Ground-state bootstrap of coupled anharmonic modes

On the whole of ℝ², with ħ = 1, H = 0.5p_x² + 0.25p_y² + V and
  V = 2x² + x⁴ + y⁴ + 0.1x²y + 2xy.
Bound the ground energy E₀ on both sides.

Bounds, including derived ones, are rounded outwards (lower ones down, upper ones up). Widths, growth factors and percentages come from the printed numbers, and keep two significant digits.

The partial derivatives of V are
  V_x = 4x³ + 0.2xy + 4x + 2y
  V_y = 4y³ + 0.1x² + 2x
Stationarity, ⟨[H, O]⟩ = 0, gives
  O = xp_x: ⟨p_x²⟩ = 4⟨x⁴⟩ + 0.2⟨x²y⟩ + 4⟨x²⟩ + 2⟨xy⟩
  O = yp_y: ⟨p_y²⟩ = 8⟨y⁴⟩ + 0.2⟨x²y⟩ + 4⟨xy⟩
  O = p_x: 4⟨x³⟩ + 0.2⟨xy⟩ + 4⟨x⟩ + 2⟨y⟩ = 0
  O = p_y: 4⟨y³⟩ + 0.1⟨x²⟩ + 2⟨x⟩ = 0
So E₀ = ⟨ε⟩, with ε = 3x⁴ + 3y⁴ + 0.25x²y + 4x² + 4xy.

Every state has ⟨O†O⟩ ≥ 0, and the ground state also has ⟨O†[H, O]⟩ ≥ 0, as O cannot lower its energy. For O = ∂_x + W, with a polynomial W, these are ⟨P⟩ ≥ 0 and ⟨N⟩ ≥ 0, where
  P = xV_x + W² − W_x, N = ½V_xx − 2WV_x + 0.5W_x² + 0.25W_y², and likewise in the other variables, with their own ⟨p²⟩ from above as the first term of P.

From below:
  O = ∂_x + 2.2x + 0.7y: P₁ = 4x⁴ + 0.2x²y + 8.84x² + 5.08xy + 0.49y² − 2.2
  O = ∂_y + 0.7x + 1.5y + 0.1x²: P₂ = 0.01x⁴ + 8y⁴ + 0.14x³ + 0.5x²y + 0.49x² + 6.1xy + 2.25y² − 1.5
  ε − 0.5P₁ − 0.25P₂ = 0.9975x⁴ + y⁴ − 0.035x³ + 0.025x²y − 0.5425x² − 0.065xy − 0.8075y² + 1.475
This equals 1.2 + vᵀGv, where the positive pivots of G's Gaussian elimination show that it is a sum of squares:
  v = (y², xy, x², x, 1), G = [1, 0, −0.05, 0, −0.40375; 0, 0.1, 0, 0.0125, −0.0325; −0.05, 0, 0.9975, −0.0175, −0.28; 0, 0.0125, −0.0175, 0.0175, 0; −0.40375, −0.0325, −0.28, 0, 0.275], pivots ≈ 1.0, 0.10, 1.0, 0.016, 0.011
Hence E₀ ≥ 1.2.

From above:
  O = ∂_x + 2.85x + 0.154y: N₃ = −22.8x⁴ − 1.232x³y − 1.14x²y − 0.0616xy² − 16.8x² − 12.632xy − 0.616y² + 0.1y + 6.067179
  O = ∂_y + 0.154x + 3.71y: N₄ = −1.232xy³ − 29.68y⁴ − 0.0308x³ − 0.742x²y − 0.616x² − 14.84xy + 6y² + 3.452883
  −ε − 0.19N₃ − 0.12N₄ = 1.332x⁴ + 0.23408x³y + 0.14784xy³ + 0.5616y⁴ + 0.003696x³ + 0.05564x²y + 0.011704xy² − 0.73408x² + 0.18088xy − 0.60296y² − 0.019y − 1.56710997
This equals −2.01 + vᵀGv:
  v = (y², xy, x², y, x, 1), G = [0.5616, 0.07392, −0.09, 0, 0.001, −0.34; 0.07392, 0.18, 0.11704, 0.004852, 0.004, −0.002; −0.09, 0.11704, 1.332, 0.02382, 0.001848, −0.43; 0, 0.004852, 0.02382, 0.07704, 0.09244, −0.0095; 0.001, 0.004, 0.001848, 0.09244, 0.12592, 0; −0.34, −0.002, −0.43, −0.0095, 0, 0.44289003], pivots ≈ 0.56, 0.17, 1.2, 0.077, 0.014, 0.0071
Hence E₀ ≤ 2.01.

Give weight 1 to x and y and weight 2 to each momentum. Both conditions, for all O up to a total weight, and stationarity, for products of two such O, form a semidefinite program in the moments. Its least and greatest ⟨H⟩ bound E₀, and its duals are checked exactly. The width between the bounds is relative to the zero-point energy, E₀ − min V ≈ 1.57.

constraints | free moments | lower | upper | width | seconds
⟨V⟩ with position moments only | 14 | −0.0619 | none | — | 0.02
weight 2, without ⟨O†[H, O]⟩ ≥ 0 | 11 | 1.24 | none | — | 0.03
weight 2 (8 operators) | 17 | 1.24 | 1.89 | 0.41 | 0.04
weight 3 (16 operators) | 35 | 1.5064 | 1.538 | 0.020 | 0.1
weight 4 (30 operators) | 52 | 1.508849 | 1.50938 | 3.4×10⁻⁴ | 0.4
weight 5 (50 operators) | 85 | 1.50886279 | 1.5088640 | 7.7×10⁻⁷ | 3
weight 6 (80 operators) | 115 | 1.50886282 | 1.50886283 | 6.4×10⁻⁹ | 14

Trial states give E₀ ≤ 1.563 (Hartree product) and E₀ ≤ 1.50886283 (44 oscillator states a variable). The bootstrap's upper bound passes the first at weight 3.

With constraints left out at weight 4, each bound's distance from the opposite end of the best interval, [1.50886282, 1.50886283], grows by the factor in brackets:

restriction | lower | upper
momenta appear in no product | 1.5031 (×420) | 1.79 (×540)
no product of two momenta | 1.50875 (×8.2) | 1.50946 (×1.2)
⟨O†[H, O]⟩ ≥ 0 only to weight 3, stationarity kept | 1.5064 (×180) | 1.538 (×56)
no O of weight 4 acts on x | 1.50843 (×31) | 1.5162 (×14)
no O of weight 4 acts on y | 1.5067 (×160) | 1.532 (×45)

The same constraints bound other means. The further columns are uncertified.

mean of | certified at weight 4 | a loose optimum at weight 2, without ⟨O†[H, O]⟩ ≥ 0 | Hartree product state
x | [0.00521, 0.00561] | 0.0056 | 0.0037
y | [−0.0129, −0.0117] | −0.0080 | −0.011
x² | [0.21319, 0.21333] | 0.27 | 0.20
y² | [0.2496, 0.2508] | 0.39 | 0.23
xy | [−0.05690, −0.05652] | −0.12 | 0 within 10⁻⁴
x⁴ | [0.12880, 0.12897] | 0.070 | 0.11
p_x² | [1.25426, 1.25444] | 1.10 | 1.26

The covariance of x and y is in [−0.05684, −0.05644], so they are anticorrelated. A Gaussian with variances 0.2 and 0.22, centred at (0, −0.01), gives E₀ ≤ 1.5743, above the best upper bound by 4.2% of the zero-point energy. The harmonic approximation min V + ½Σω, with min V ≈ −0.0619 and ω ≈ 0.949, 2.271, gives 1.5481, which is provably too high.